Adsorbed layer on the honeycomb lattice, with a hard core and V₇

The infinite honeycomb lattice consists of the integer points (x, y) with x − y not divisible by 3, with metric R² = x² + xy + y². Each site has an occupation n = 0 or 1, and H = Σ V nᵢnⱼ, counting each pair once, with couplings labelled by symmetry class. No two particles may form a pair of class 1, 2, 3, 4 or 5. The particles model adatoms on the threefold hollows of a close-packed layer, ignoring any lower symmetry of the substrate.

class | R² | example | pairs per site
1 | 1 | (1,0) to (0,1) | 3/2
2 | 3 | (2,0) to (0,1) | 3
3 | 4 | (−1,0) to (1,0) | 3/2
4 | 7 | (−2,0) to (0,1) | 3
5 | 9 | (−2,0) to (1,0) | 3
7 | 13 | (4,0) to (0,1) | 3

Bound the least energy per site E₀ at each coverage θ from 0 to close packing, for V₇ = −1.

With spatial averages θ = ⟨n⟩ and P = ⟨nᵢnⱼ⟩, the energy per site is E = 3V₇P₇. An inequality that holds in every state of a small cluster can be averaged over all the cluster's symmetry images. That makes it a linear constraint on these moments in any configuration, periodic or not. Below, a, b, c, … are the values on a cluster's sites, in order, and brackets give the classes of their pairs. Coexisting domains of two structures attain the chord between their points (θ, E). Kanamori's method proves a chord to be E₀ by writing E minus the chord as a sum of nonnegative terms.

For V₇ = −1, E = −3P₇. A search of periodic cells suggests these structures, with moments (θ, P₇):
I: the empty lattice; (0, 0); E = 0
II: particles only where 2x + 7y ≡ 1, 14 mod 36 (24-site cell); (1/12, 1/24); E = −1/8
III: particles only at (1,−3), (−7,0), (4,0), (0,1), (2,4), (1,8), with periods (5,5), (9,−9) (60-site cell); (1/10, 1/30); E = −1/10
IV: particles only at (0,1), with periods (2,2), (−2,4) (8-site 2×2 cell); (1/8, 0); E = 0

On the triangle a (1,−1), b (4,0), c (0,1) [ac excluded; ab, bc in class 7], the integer N = a−b+c has ⟨N⟩ = θ and ⟨N²⟩ = 3θ − 4P₇, so N(N−1) ≥ 0 gives L₁ = θ − 2P₇ ≥ 0.
Chord I–II is exact, as E + (3/2)θ = (3/2)L₁ ≥ 0.
On the 14-site cluster a (1,−1), b (3,−1), c (1,0), d (2,0), e (4,0), f (−1,1), g (0,1), k (2,1), l (3,1), m (0,2), o (1,2), p (−1,3), r (1,3), s (0,4), add these lines, whose means follow the arrows:
  3(e + s) − (a + b + c + d + f + g + k + l + m + o + p + r) → −6θ
  −3(ae + cs + eg + fs) → −12P₇
  al + ap + bf + br + fr + lp − 3(ds + em) → 0, in a further class 6, with R² = 12
  ar + bp + fl − 3es → 0, in a further class 8, with R² = 16
Over 41 allowed states the least sum is −1, so L₂ = 1 − 6θ − 12P₇ ≥ 0.
Chord II–III is exact, as E − ((3/2)θ − 1/4) = (1/4)L₂ ≥ 0.
On a (2,−2), b (0,−1), c (1,−1), d (3,−1), e (−1,0), f (1,0), g (2,0), k (−1,1), l (0,1), m (2,1), o (0,2), p (1,2), add:
  e + p − (a + b + c + d + f + g + k + l + m + o) → −8θ
  −(ap + bp + de + em) → −4P₇
  ao + bm + dk − 3ep → 0, in class 6
Over 21 allowed states the least sum is −1, so L₃ = 1 − 8θ − 4P₇ ≥ 0.
Chord III–IV is not proved: E − (4θ − 19/36) = (1/9)L₂ + (5/12)L₃ ≥ 0 falls 1/36 short, at moments (1/9, 1/36) for which no structure was found.
Also 1/8 − θ = (1/8)L₃ + (1/2)P₇, so IV is close-packed.

So at chemical potential μ the ground state has θ = 1/12 for −3/2 < μ < 3/2. This leaves out the structures next to an unproved chord. A linear program at fixed θ also bounds E₀, starting from the range that the one-site moment leaves each term alone (Fréchet's inequalities). The table gives its bound at the θ of II, III and IV as larger clusters are admitted, and the worst gap there, relative to |E| = 1/8 of II.

θ | 1/12 | 1/10 | 1/8 | gap
each term alone (Fréchet) | −1/4 | −3/10 | −3/8 | 300%
plus L on ≤ 3 sites | −1/8 | −3/20 | −3/16 | 150%
plus L on ≤ 12 sites | −1/8 | −3/20 | 0 | 40%
plus L on ≤ 14 sites | −1/8 | −1/10 | 0 | 0

The searches whose results were kept took 1 s.